A random-field ferromagnet on the square-octagon lattice, repeating every 24 sites

The infinite square-octagon lattice consists of the integer points (x, y) with exactly one coordinate divisible by 3, with metric R² = x² + y². Spins σ = ±1 have H = −Σ J σσ′ − Σ η σ, with bonds on the pairs at R² = 1 and those at 2. The couplings have periods (9,0) and (0,6). A cell's sites are a (1,0), b (2,0), c (4,0), d (5,0), e (7,0), f (8,0), g (0,1), h (3,1), i (6,1), j (0,2), k (3,2), l (6,2), m (1,3), n (2,3), o (4,3), p (5,3), q (7,3), r (8,3), s (0,4), t (3,4), u (6,4), v (0,5), w (3,5), x (6,5). Two letters name a bond, which may cross into the next cell. Unless listed, J = 1 and η = 0.

Sample 1: η = −1 on j, o; η = 1 on u; η = −2 on e, p, x; η = 2 on c, d; η = 3 on a, g, l, m, n.
Sample 2: η = −1 on e, n; η = 1 on d, x; η = −2 on c; η = 2 on a, t; η = −3 on l; η = 3 on g, k.
Sample 3: η = −1 on s, t; η = 1 on e, i, w; η = −2 on l; η = 2 on k; η = −3 on n.
Sample 4: η = −1 on g, k, n, u, v; η = 1 on h, l, t; η = −2 on d, e, s; η = 2 on m; η = −3 on i, w; η = 3 on c, p.

Bound each sample's ground-state energy per cell, E₀, over all configurations of the infinite lattice.

Per cell, E = −S + 2W, where S is the sum of the strengths |J| and |η|, and W is that sum over the broken (positive) terms. A path of bonds between opposite fields, written [a…b], must break a bond or an end's field. If such paths are weighted so that those through each term add to at most its strength, their total weight is at most W. Those tried here repeat no letter and have at most 6 terms.

Sample 1 has S = 64. Its shortest candidates have 3 terms ([dx], [gj], [jm], [lp], [pu], [ux]), and the best weights give W ≥ 4. Breaking dx, lp, j, u in every cell (a single letter is a field) would pay for these, but gives [die] no break. Allowing up to 4, 5 terms (18, 41 candidates) gives 7, 8.
The certificate puts weight 1 on [dx], [jm], [lp], [ux], [die], [efg], [nko], [lqup]. So E₀ ≥ −64 + 2·8 = −48.
Setting σ = +1 on the whole cell breaks e, j, o, p, x, so W = 8 and E₀ = −48. The shortest paths proved 50% of W.

Sample 2 has S = 55. Its shortest candidates have 3 terms ([cd], [ex], [kn], [nt]), and the best weights give W ≥ 3. Breaking cd, ex, n in every cell would pay for these, but gives [chk] no break. Allowing up to 4, 5 terms (11, 25 candidates) gives 5, 7.
The certificate puts weight 1 on [nt], [chk], [cwt], [dil], [efg], [kopl], [lqux]. So E₀ ≥ −55 + 2·7 = −41.
Setting σ = +1 on the whole cell breaks c, e, l, n, so W = 7 and E₀ = −41. The shortest paths proved 43% of W. A ground state can break terms with spare strength only at zero density, and here these are ab, ag, av, bh, bw, cd, dx, ei, ex, fv, gj, jm, jr, kn, mn, ms, ot, pu, qr, rs, sv, a, g, k.

Sample 3 has S = 48. Its shortest candidates have 3 terms ([il], [kn], [tw]), and the best weights give W ≥ 3. Breaking il, kn, tw in every cell would pay for these, but gives [kot] no break. Allowing up to 4, 5 terms (7, 11 candidates) gives 4, 5.
The certificate puts weight 1 on [il], [kn], [tw], [efvs], [kopl]. So E₀ ≥ −48 + 2·5 = −38.
Setting σ = −1 on the whole cell breaks e, i, k, w, so W = 5 and E₀ = −38. The shortest paths proved 60% of W.

Sample 4 has S = 64. Its shortest candidates have 3 terms ([cd], [cw], [hk], [il], [mn], [ms], [nt], [pu], [tw]), and the best weights give W ≥ 8. Breaking cd, cw, hk, il, ms, pu, tw, n in every cell would pay for these, but gives [gjm] no break. Allowing up to 4, 5 terms (26, 51 candidates) gives 9, 11.
The certificate puts weight 1 on [cd], [cw], [hk], [ms], [nt], [pu], [gjm], [ilp], [chbw], [lqrs], [potw]. So E₀ ≥ −64 + 2·11 = −42.
Setting σ = −1 on the whole cell breaks c, h, l, m, p, t, so W = 11 and E₀ = −42. The shortest paths proved 73% of W. Strength is spare on ab, ag, av, di, dx, ef, ei, ex, fg, fv, jr, kn, ko, mn, qu, sv, ux, d, e, i, v.

All this took 0.1 s, with the cell's paths already listed.